Ground-space overlaps and the gap of an AKLT chain with biaxial anisotropy

On an infinite chain with the Cartesian spin-1 states |x⟩, |y⟩, |z⟩, Ω has amplitudes ⋯A(s₁)A(s₂)⋯, where
A(x) = [[0,2], [2,0]]
A(y) = [[0,3], [−3,0]]
A(z) = [[6,0], [0,−6]]
In H = Σhᵢ, each h projects 2 adjacent sites on the kernel of their density matrix in Ω. Bound the bulk gap Δ.

All bounds are rounded outwards (lower ones down, upper ones up). Percentages come from the printed bounds.

The entries of A(s₁)A(s₂) give the 2-site states that occur in Ω:
(1,1): 4|xx⟩ − 6|xy⟩ + 6|yx⟩ − 9|yy⟩ + 36|zz⟩
(1,2): −12|xz⟩ − 18|yz⟩ + 12|zx⟩ + 18|zy⟩
(2,1): 12|xz⟩ − 18|yz⟩ − 12|zx⟩ + 18|zy⟩
(2,2): 4|xx⟩ + 6|xy⟩ − 6|yx⟩ − 9|yy⟩ + 36|zz⟩
They span 4 of 9 dimensions. Products of length 2 span all 2×2 matrices and 3 sites have exactly 4 zero-energy states. So on any longer stretch those differ only by their end indices, and Ω is the infinite chain's only one.

Lower bounds. Let εₘ be the least nonzero level of m consecutive terms with open ends. Terms more than 1 apart commute, so their products are ≥ 0, and ‖h‖ ≤ 1. Squaring the block and adding its translates, as Knabe did, then gives Δ ≥ (mεₘ − 1)/(m − 1), which no length below makes positive. Gosset and Mozgunov's weights j(m + 1 − j) on the terms give (28/27)(ε₆ − 3/28) at m = 6. A semidefinite program also finds a γ for which H² − γH splits into positive m-term pieces and positive distant products, so Δ ≥ γ.
m | largest matrix | εₘ ≥ | Gosset–Mozgunov | unknowns in the program | γ | seconds
2 | 7 | 1/2 | none | 6 | none | 0.02
3 | 21 | 0.2983 | none | 78 | 0.00809 | 0.06
4 | 61 | 0.2001 | 0.000119 | 780 | 0.0116 | 0.5
5 | 183 | 0.1453 | 0.00267 | 7260 | 0.0135 | 85
6 | 547 | 0.1117 | 0.00472 | – | not run | 0.9

The transfer map E(X) = ΣA(s)XA(s)ᵀ is [[36,13], [13,36]] on X₁₁,X₂₂ and [[−36,−5], [−5,−36]] on X₁₂,X₂₁. From (x + 41)(x + 31)(x − 23)(x − 49) = 0 its top eigenvalue is λ = 49, with left eigenvector L = diag(1, 1) and right R = diag(1, 1). The next in modulus is −41, so the correlation length is 5.61.

Inner products of n-site ground states are entries of Eⁿ, here block by block:
E²: [[1465,936], [936,1465]]; [[1321,360], [360,1321]]
E³: [[64908,52741], [52741,64908]]; [[−49356,−19565], [−19565,−49356]]
They fix δ = ‖G_XY G_YZ − G_XYZ‖, where G projects on the zero-energy states of adjacent stretches X, Y, Z. Following Fannes, Nachtergaele and Werner, cover the chain by blocks XY of m terms, s = |X| = |Z| sites apart. Each is at least εₘ(1 − G), and those projectors add up to an operator with gap at least 1 − 2δ. Averaging over the s placements gives Δ ≥ (s/m)εₘ(1 − 2δ):
2+1+2 sites: δ ≤ 0.655, no bound
2+2+2 sites: δ ≤ 0.475, Δ ≥ (2/3)·0.2983·0.05 ≥ 0.00994
3+2+3 sites: δ ≤ 0.556, no bound
3+3+3 sites: δ ≤ 0.439, Δ ≥ (3/5)·0.1453·0.122 ≥ 0.0106
4+3+4 sites: δ ≤ 0.486, Δ ≥ (4/6)·0.1117·0.028 ≥ 0.00208
Nachtergaele's martingale method instead sorts an excitation by the leftmost site Z at which it leaves the ground space. If YZ has n sites and m terms, X is infinite and δ√n < 1, then Δ ≥ εₘ(1 − δ√n)²/m:
∞+2+1 sites: δ ≤ 0.474, δ√3 ≤ 0.821, Δ ≥ 1/2·0.179²/2 ≥ 0.00801
∞+3+1 sites: δ ≤ 0.369, δ√4 ≤ 0.738, Δ ≥ 0.2983·0.262²/3 ≥ 0.00682
∞+4+1 sites: δ ≤ 0.295, δ√5 ≤ 0.66, Δ ≥ 0.2001·0.34²/4 ≥ 0.00578
∞+5+1 sites: δ ≤ 0.24, δ√6 ≤ 0.588, Δ ≥ 0.1453·0.412²/5 ≥ 0.00493
∞+6+1 sites: δ ≤ 0.197, δ√7 ≤ 0.522, Δ ≥ 0.1117·0.478²/6 ≥ 0.00425

One site has density matrix [[4,0,0], [0,9,0], [0,0,36]]/49. A single mode Σₓe^(ikx)(Oₓ − ⟨O⟩)Ω is orthogonal to Ω, so Δ is at most its energy f/S, where f and S are the Fourier sums over all x of ⟨O₀†HOₓ⟩ and of the connected Cₓ = ⟨O₀†Oₓ⟩. Cₓ and S come from unrounded values. Leaving out each O that repeats a bound:
O | ⟨O⟩ | C₀, C₁, C₂ | f | k | S | Δ ≤
|x⟩⟨x| | 4/49 | 180/2401, 0, 0 | 0.08814 − 0.06179 cos k | 0 | 180/2401 | 0.352
|x⟩⟨y| | 0 | 9/49, −36/2401, −0.00704 | 663309/3344593 − (437643/3344593) cos k | 0 | 81/637 | 26/49
|x⟩⟨z| | 0 | 36/49, −144/2401, 0.0379 | 0.793 + 0.286 cos k | π | 52/49 | 0.478
|y⟩⟨y| | 9/49 | 360/2401, 0, 0 | 0.2135 − 0.08639 cos k | 0 | 360/2401 | 0.848
|y⟩⟨z| | 0 | 36/49, −324/2401, 0.113 | 0.854 + 0.226 cos k | π | 117/49 | 0.264
|z⟩⟨x| | 0 | 4/49, −144/2401, 0.0379 | 0.0300 − 0.0167 cos k | π | 20/49 | 0.115
|z⟩⟨y| | 0 | 9/49, −324/2401, 0.113 | 0.0675 − 0.0000511 cos k | π | 90/49 | 0.0368
|z⟩⟨z| | 36/49 | 468/2401, 0, 0 | 0.2701 − 0.1197 cos k | 0 | 468/2401 | 0.772
Optimizing a plane wave of one tensor that replaces the A's on 1, 2, 3, 4, 5 sites (8, 24, 72, 216, 648 parameters, 2 s) gives Δ ≤ 0.0157, 0.0157, 0.0157, 0.0157, 0.0157 at k = π.

So 0.0135 ≤ Δ ≤ 0.0157, a width of 14% of the upper bound. Overlapping blocks reach 68% of the upper bound, and the martingale method 51%.